The hyperfine ground state of a colour centre with 26 nuclei

A spin 1, S₁, has H = Σ A S₁·I (model values, MHz) with 1 × ¹⁵N (I = 1/2, A = 60), 3 × ¹³C (I = 1/2, A = 50), 3 × ¹³C (I = 1/2, A = 15), 3 × ¹³C (I = 1/2, A = 12), 6 × ¹³C (I = 1/2, A = 10), 6 × ¹³C (I = 1/2, A = 6), 1 × ¹³C (I = 1/2, A = 4) and 3 × ¹³C (I = 1/2, A = −8). Bound the lowest energy E₀.

Bounds are rounded outwards (lower ones down, upper ones up), term by term in the sums for δ and for the coupled state. Errors come from the printed bounds.

E₀ is at least the sum of the minima of H's parts, and for spins a ≤ b a dot product lies between −a(b+1) and ab. Nucleus by nucleus, E₀ ≥ −60×(1/2)×(1 + 1) − 3×50×(1/2)×(1 + 1) − 3×15×(1/2)×(1 + 1) − 3×12×(1/2)×(1 + 1) − 6×10×(1/2)×(1 + 1) − 6×6×(1/2)×(1 + 1) − 4×(1/2)×(1 + 1) − 3×8×1×(1/2) = −403.

Call the groups' total spins S₂ to S₉. A star of bonds has no sign problem, so by Perron–Frobenius the ground state has each at its largest size, K = 1/2 for S₂, 3×1/2 = 3/2 for S₃, 3×1/2 = 3/2 for S₄, 3×1/2 = 3/2 for S₅, 6×1/2 = 3 for S₆, 6×1/2 = 3 for S₇, 1/2 for S₈ and 3×1/2 = 3/2 for S₉. Lieb–Mattis gives its total spin, S = |1/2 + 3/2 + 3/2 + 3/2 + 3 + 3 + 1/2 − 3/2 − 1| = 9. The collinear state gives E₀ ≤ −1×(60×1/2 + 50×3/2 + 15×3/2 + 12×3/2 + 10×3 + 6×3 + 4×1/2 + 8×3/2) = −207.5, and group by group E₀ ≥ −60×(1/2)×(1 + 1) − 50×1×(3/2 + 1) − 15×1×(3/2 + 1) − 12×1×(3/2 + 1) − 10×1×(3 + 1) − 6×1×(3 + 1) − 4×(1/2)×(1 + 1) − 8×1×(3/2) = −332.5.

Slice the couplings into nested layers, each with one coupling to a sum of spins S(…):
  10 S₁·S₂ ≥ −10×(1/2)×(1 + 1) = −10
  35 S₁·S(2,3) ≥ −35×1×(2 + 1) = −105
  3 S₁·S(2,3,4) ≥ −3×1×(7/2 + 1) = −13.5
  2 S₁·S(2,3,4,5) ≥ −2×1×(5 + 1) = −12
  4 S₁·S(2…6) ≥ −4×1×(8 + 1) = −36
  2 S₁·S(2…7) ≥ −2×1×(11 + 1) = −24
  4 S₁·S(2…8) ≥ −4×1×(23/2 + 1) = −50
  −8 S₁·S₉ ≥ −8×1×(3/2) = −12
So E₀ ≥ −262.5.

The negative couplings give at least −12, and the positive ones can be treated better. Split S₁ into 2 spins 1/2, and minimize each alone. For spin 1/2 and A > 0 the ground state has every group up and the central spin down, mixed with single flip-flops. Its energy is −ΣAK/2 − δ, where the secular equation reads δ = Σ A²K/(2ΣAK + 2δ − A). Here 2ΣAK = 391 and A²K = 60²×1/2 = 1800, 50²×3/2 = 3750, 15²×3/2 = 337.5, 12²×3/2 = 216, 10²×3 = 300, 6²×3 = 108, 4²×1/2 = 8. The right side falls with δ, so upper and lower bounds alternate, starting from half the largest A:
  δ ≤ 30 gives δ ≥ 1800/391 + 3750/401 + 337.5/436 + 216/439 + 300/441 + 108/445 + 8/447 ≥ 4.6 + 9.35 + 0.77 + 0.49 + 0.68 + 0.24 + 0.01 = 16.14
  δ ≥ 16.14 gives δ ≤ 1800/363.28 + 3750/373.28 + 337.5/408.28 + 216/411.28 + 300/413.28 + 108/417.28 + 8/419.28 ≤ 4.96 + 10.05 + 0.83 + 0.53 + 0.73 + 0.26 + 0.02 = 17.38
  δ ≤ 17.38 gives δ ≥ 1800/365.76 + 3750/375.76 + 337.5/410.76 + 216/413.76 + 300/415.76 + 108/419.76 + 8/421.76 ≥ 4.921 + 9.979 + 0.821 + 0.522 + 0.721 + 0.257 + 0.018 = 17.239
  δ ≥ 17.239 gives δ ≤ 1800/365.478 + 3750/375.478 + 337.5/410.478 + 216/413.478 + 300/415.478 + 108/419.478 + 8/421.478 ≤ 4.926 + 9.988 + 0.823 + 0.523 + 0.723 + 0.258 + 0.019 = 17.26
So E₀ ≥ −12 − 2×(391/4 + 17.26) = −242.02.

From above, couple spins of sizes a and b to c (a ⊗ b → c), step by step. In a coupled state Sᵢ acts as gᵢS(X) (projection theorem), with g = 1 at first. Joining X to Y adds the energy G times the product S(X)·S(Y), where G = Σ A gᵢgⱼ over the bonds between them:
  Align S(2,3) to 2: g = 1/4 for spin 1/2 and 3/4 for spin 3/2.
  Align S(4,5,6) to 6: g = 1/4 for spin 3/2 and 1/2 for spin 3.
  Align S(7,8) to 7/2: g = 1/7 for spin 1/2 and 6/7 for spin 3.
  S(4,5,6) with S₉, 6 ⊗ 3/2 → 9/2: product (24.75 − 42 − 3.75)/2 = −10.5, G = 0, energy 0; g scales by (42 − 10.5)/24.75 = 14/11 and −3/11.
  S(2,3) with S(4,5,6,9), 2 ⊗ 9/2 → 13/2: product (48.75 − 6 − 24.75)/2 = 9, G = 0, energy 0; g scales by (6 + 9)/48.75 = 4/13 and 9/13.
  S₁ with S(2…6,9), 1 ⊗ 13/2 → 11/2: product (35.75 − 2 − 48.75)/2 = −7.5, G = 60×(1/13) + 50×(3/13) + 15×(63/286) + 12×(63/286) + 10×(63/143) − 8×(−27/143) = 8013/286, energy < −210.13; g scales by (2 − 7.5)/35.75 = −2/13 and 15/13.
  S(1…6,9) with S(7,8), 11/2 ⊗ 7/2 → 9: product (90 − 35.75 − 15.75)/2 = 19.25, G = 6×(−2/13)×(6/7) + 4×(−2/13)×(1/7) = −80/91, energy −220/13.
So E₀ ≤ −210.13 − 220/13 < −227.05, with S = 9.

Diagonalizing 887 states certifies −239.82 ≤ E₀ ≤ −239.81 MHz. Measured from the upper end, and relative to the 32.31 that it gains below the collinear state, the errors are 505% for nuclei, 287% for groups, 70% for layers, 6.8% for δ and 39% for the coupled state. At total Sᶻ = 9, ⟨Sᶻ⟩ ≈ −0.821 for S₁, 0.445 for S₂, 1.369 for S₃, 1.463 for S₄, 1.470 for S₅, 2.949 for S₆, 2.971 for S₇, 0.497 for S₈ and −1.342 for S₉, which add up to it apart from rounding.